5 to 59 fermions held together by a linear potential

N identical fermions move in the three-dimensional continuum at zero total momentum, with H = Σpᵢ²/2m + Σv(rᵢⱼ) over all pairs and v(r) = r. Units are ħ = m = 1. They have two spin states. Bound the bottom E of the spectrum when these hold 3 + 2, 5 + 3, 7 + 5 or 35 + 24 particles.

Bounds are rounded outwards (lower ones down, upper ones up), with each boson energy in the summary rounded up. Gaps come from the printed numbers.

Pairs. At zero total momentum H is the sum over pairs of ap² + v with a = 2/N (Hall–Post), so an even pair is above that operator's lowest even level, and an odd pair above its lowest odd one. Even pairs outnumber odd ones by at most Σ(column − row) over the Young diagram whose columns are the spin populations.
Stars. H is also half the sum, over each choice of a central particle, of the others moving independently around it in ap² + v with a = 1/(N − 1) (Lévy-Leblond). They must fill its levels by Pauli's rule. Let Fₙ be the sum of the lowest n states; labels such as 1p count the levels within a partial wave. A spin state with n particles then contributes [(N − n)Fₙ + nFₙ₋₁]/2.
Upper bounds come from determinants of oscillator orbitals, the lowest being exp(−r²/2s), filled in the order x, y, z, xx, xy, xz, yy, …. With Q quanta, their internal kinetic energy is (Q + (3/2)(N − 1))/2s, and their potential energy is a sum of Talmi integrals Iₖ, the means of v in the densities r²ᵏ exp(−r²/2s). As v is concave in r², any tangent α + λr² lies above it, and that solvable problem bounds E from the same side (envelope theory).

N = 3 + 2. At a = 2/5 the even and odd levels are at least 1.722 and 2.476. The diagram gives −2, so at least 6 of the 10 pairs are odd, and E ≥ 4 × 1.722 + 6 × 2.476 ≥ 21.74. At a = 1/4 the lowest states are at or above 1.472 (1s) and 2.117 (1p ×3), so E ≥ F₃ + 3 F₂ + F₁ = 1 × 5.706 + 3 × 3.589 + 1 × 1.472 ≥ 17.94. The determinant has Q = 3 and ⟨H⟩ = 4.5/s + (7/2)I₀ + (11/2)I₁ + I₂. At s = 0.59, I₀, I₁, … ≈ 1.226, 1.634, 1.961, so ⟨H⟩ ≈ 7.63 + 15.24 and E ≤ 22.87. The tangent at r = 1.59 has α ≈ 0.79500 and λ ≈ 0.31447, so E ≤ 10α + 9√(10λ) ≤ 23.91.

N = 5 + 3. At a = 1/4 the even and odd levels are at least 1.472 and 2.117. The diagram gives −10, so at least 19 of the 28 pairs are odd, and E ≥ 9 × 1.472 + 19 × 2.117 ≥ 53.47. At a = 1/7 the lowest states are at or above 1.222 (1s), 1.757 (1p ×3) and 2.137 (2s), so E ≥ 1.5 F₅ + 2.5 F₄ + 2.5 F₃ + 1.5 F₂ = 1.5 × 8.630 + 2.5 × 6.493 + 2.5 × 4.736 + 1.5 × 2.979 ≥ 45.48. The determinant has Q = 7 and ⟨H⟩ = 8.75/s + 7I₀ + (71/4)I₁ − (1/2)I₂ + (15/4)I₃. At s = 0.447, I₀, I₁, … ≈ 1.06690, 1.42253, 1.70704, 1.95090, so ⟨H⟩ ≈ 19.575 + 39.181 and E ≤ 58.76. The tangent at r = 1.46 has α ≈ 0.7300 and λ ≈ 0.3425, so E ≤ 28α + 17.5√(16λ) ≤ 61.41.

N = 7 + 5. At a = 1/6 the even and odd levels are at least 1.286 and 1.849. The diagram gives −26, so at least 46 of the 66 pairs are odd, and E ≥ 20 × 1.286 + 46 × 1.849 ≥ 110.7. At a = 1/11 the lowest states are at or above 1.051 (1s), 1.511 (1p ×3), 1.838 (2s) and 1.910 (1d ×5), so E ≥ 2.5 F₇ + 3.5 F₆ + 3.5 F₅ + 2.5 F₄ = 2.5 × 11.242 + 3.5 × 9.332 + 3.5 × 7.422 + 2.5 × 5.584 ≥ 100.7. The determinant has Q = 14 and ⟨H⟩ = 15.25/s + (861/64)I₀ + (633/16)I₁ − (93/32)I₂ + (213/16)I₃ + (165/64)I₄. At s = 0.353, I₀, I₁, … ≈ 0.948107, 1.26414, 1.51697, 1.73368, 1.92631, so ⟨H⟩ ≈ 43.201 + 86.405 and E ≤ 129.7. The tangent at r = 1.37 has α ≈ 0.6850 and λ ≈ 0.3650, so E ≤ 66α + 30.5√(24λ) ≤ 135.5.

N = 35 + 24. At a = 2/59 the even and odd levels are at least 0.756 and 1.087. The diagram gives −847, so at least 1279 of the 1711 pairs are odd, and E ≥ 432 × 0.756 + 1279 × 1.087 ≥ 1716. At a = 1/58 the lowest states are at or above 0.604 (1s), 0.868 (1p ×3), 1.056 (2s), 1.097 (1d ×5), 1.261 (2p ×3), 1.304 (1f ×7), 1.426 (3s), 1.454 (2d ×5) and 1.496 (1g ×9), so E ≥ 12 F₃₅ + 17.5 F₃₄ + 17.5 F₂₄ + 12 F₂₃ = 12 × 44.820 + 17.5 × 43.324 + 17.5 × 28.448 + 12 × 26.994 ≥ 2117. The determinant has Q = 166 and ⟨H⟩ ≈ 126.5/s + 4725 √s. At s = 0.142, ⟨H⟩ ≈ 891 + 1781 and E ≤ 2672. The tangent at r = 1.09 has α ≈ 0.5450 and λ ≈ 0.4587, so E ≤ 1711α + 253√(118λ) ≤ 2794.

Summary. The first bound puts every pair in the even level. The gap is between the best lower bound and the upper one, relative to the trial state's kinetic energy.
N | no Pauli rule | parity | stars | upper bound | gap
3 + 2 | 17.22 | 21.74 | 17.94 | 22.87 | 15% (parity)
5 + 3 | 41.21 | 53.47 | 45.48 | 58.76 | 27% (parity)
7 + 5 | 84.8 | 110.7 | 100.7 | 129.7 | 44% (parity)
35 + 24 | 1293 | 1716 | 2117 | 2672 | 62% (stars)
Subtracting the energy of a Gaussian state of as many bosons proves that antisymmetry costs at least 21.74 − 17.28 = 4.46 for N = 5, 53.47 − 41.36 = 12.11 for N = 8, 110.7 − 85.2 = 25.5 for N = 12 and 2117 − 1299 = 818 for N = 59.